The third electron miniband of a CdZnSe/ZnSe superlattice with ten layers in 29 nm

At zero in-plane momentum, an electron's envelope u(z) has H = −(d/dz) p (d/dz) + V, with p = (38.1/m) meV nm² for a relative mass m. These model layers repeat without end:

layer | material | d (nm) | V (meV) | m
1 | ZnSe | 1.5 | 250 | 0.16
2 | Cd0.3Zn0.7Se | 5 | 0 | 0.14
3 | ZnSe | 1 | 250 | 0.16
4 | Cd0.3Zn0.7Se | 3.5 | 0 | 0.14
5 | ZnSe | 1.5 | 250 | 0.16
6 | Cd0.3Zn0.7Se | 5 | 0 | 0.14
7 | ZnSe | 2 | 250 | 0.16
8 | Cd0.3Zn0.7Se | 4 | 0 | 0.14
9 | ZnSe | 0.5 | 250 | 0.16
10 | Cd0.3Zn0.7Se | 5 | 0 | 0.14

Enclose miniband 3 for all Bloch vectors, in meV.

All bounds are rounded outwards (lower ones down, upper ones up). Widths, gaps and percentages come from the printed bounds.

A free (Neumann) cut lets u jump, so it can only lower the levels. A hard (Dirichlet) one forces u = 0, and can only raise them. Neither leaves any dependence on the Bloch vector. Cutting all ten interfaces leaves boxes with levels V + p(jπ/d)², from j = 0 if free and j = 1 if hard. Here p ≈ 238.125, 272.14, 238.125, 272.14, 238.125, 272.14, 238.125, 272.14, 238.125, 272.14 and pπ²/d² ≈ 1045, 107.4, 2350, 219.3, 1045, 107.4, 587.5, 167.9, 9401, 107.4. Rounded outwards, the free levels start 0, 0, 0, 0 and the hard ones 108, 108, 108, 168.

Cutting through the middles of layers 1, 3, 5, 7 and 9 leaves five wells.

between layers | lowest free levels ≥ | lowest hard levels ≤
1 and 3 | 34.1, 149.7 | 68.9, 276.0
3 and 5 | 50.5 | 119.4
5 and 7 | 40.0 | 62.1, 247.9
7 and 9 | 37.9, 197.3 | 101.6
9 and 1 | 27.4, 143.5 | 74.7, 298.9

Sorted, these put miniband 3 in [37.9, 74.7] and miniband 4 above 40.0, which doesn't separate them.

Each level is certified by a count. A layer's solution with end values u and w gives ⟨H − E⟩ = a(u² + w²) − 2buw, where q = √(|E − V|/p), a = pq cot qd and b = pq/sin qd (hyperbolic if E < V). Adding these forms gives an exact Schur complement, a cyclic matrix in which neighbouring interfaces couple by −b (the last by +b if u is antiperiodic). So the levels below E number Σ ⌊qd/π⌋, over layers with E > V, plus that matrix's negative pivots (Wittrick–Williams).

By Floquet theory the bottom of miniband 3 is the third periodic level. At E = 48.4, with p and q unrounded in the later columns:

layer | E − V | q | qd | a | b
1 | −201.6 | 0.9201 | 1.380 | 248.70 | 117.67
2 | 48.4 | 0.4217 | 2.109 | −68.45 | 133.63
3 | −201.6 | 0.9201 | 0.920 | 301.81 | 207.57
4 | 48.4 | 0.4217 | 1.476 | 10.91 | 115.29
5 | −201.6 | 0.9201 | 1.380 | 248.70 | 117.67
6 | 48.4 | 0.4217 | 2.109 | −68.45 | 133.63
7 | −201.6 | 0.9201 | 1.840 | 230.44 | 71.38
8 | 48.4 | 0.4217 | 1.687 | −13.38 | 115.55
9 | −201.6 | 0.9201 | 0.460 | 509.39 | 459.86
10 | 48.4 | 0.4217 | 2.109 | −68.45 | 133.63

From the interface before layer 1, the diagonal is 180.25, 180.25, 233.36, 312.72, 259.61, 180.25, 161.99, 217.06, 496.01, 440.94 and the corner entry −133.63. These rounded entries have pivots 180, 103, 60.7, −397, 293, 133, 27.7, 33.4, 95.8, −137, of the same signs as the exact ones, so the count is 0 + 2 = 2 and the bottom is above 48.4.

The top of miniband 3 is the third antiperiodic level. At E = 50.8:

layer | E − V | q | qd | a | b
1 | −199.2 | 0.9146 | 1.372 | 247.74 | 118.07
2 | 50.8 | 0.4320 | 2.160 | −78.63 | 141.45
3 | −199.2 | 0.9146 | 0.915 | 301.09 | 207.90
4 | 50.8 | 0.4320 | 1.512 | 6.90 | 117.78
5 | −199.2 | 0.9146 | 1.372 | 247.74 | 118.07
6 | 50.8 | 0.4320 | 2.160 | −78.63 | 141.45
7 | −199.2 | 0.9146 | 1.829 | 229.32 | 71.78
8 | 50.8 | 0.4320 | 1.728 | −18.66 | 119.05
9 | −199.2 | 0.9146 | 0.457 | 509.00 | 460.05
10 | 50.8 | 0.4320 | 2.160 | −78.63 | 141.45

From the interface before layer 1, the diagonal is 169.11, 169.11, 222.46, 307.99, 254.64, 169.11, 150.69, 210.66, 490.34, 430.37 and the corner entry 141.45. These rounded entries have pivots 169, 86.7, −8.4, 5466, 252, 114, −25.1, 416, 456, −3.6, of the same signs as the exact ones, so the count is 0 + 3 = 3 and the top is below 50.8.

Bisecting on the same count gives the levels for each choice of cut:

cut at | bottom ≥ | top ≤ | excess over the last row's width | time
every interface | 0 | 108 | 4575% | –
every barrier | 37.9 | 74.7 | 1493% | 0.7 s
middle of layer 1 only | 48.22 | 51.97 | 62% | 0.2 s on average
middle of layer 2 only | 48.2 | 74.1 | 1021% | –
middle of layer 3 only | 45.9 | 59.0 | 467% | –
middle of layer 4 only | 46.09 | 50.82 | 105% | –
middle of layer 5 only | 44.6 | 56.2 | 402% | –
middle of layer 6 only | 48.4 | 75.0 | 1052% | –
middle of layer 7 only | 47.09 | 53.04 | 158% | –
middle of layer 8 only | 47.91 | 52.03 | 78% | –
middle of layer 9 only | 44.5 | 65.5 | 809% | –
middle of layer 10 only | 47.5 | 59.5 | 419% | –
no cut | 48.45 | 50.76 | – | 0.1 s

The free cut in layer 9 loses about 4.0 at the bottom. Adding γu² just after it and subtracting γu² just before it changes nothing in the uncut crystal, but makes the bound 48.42 at γ = −250, 48.45 at γ = −500 and 48.44 at γ = −990 meV nm. These γ are chosen from the uncut crystal's edge state, as about half, once and twice its p(du/dz)/u ≈ −495 there.

With no cut, the bottom is also at most 48.46 and the top at least 50.75, so the width lies in [2.29, 2.31]. Miniband 2 ends in [44.51, 44.52], so the gap below lies in [3.93, 3.95]. Miniband 4 starts in [75.00, 75.01], so the gap above lies in [24.24, 24.26].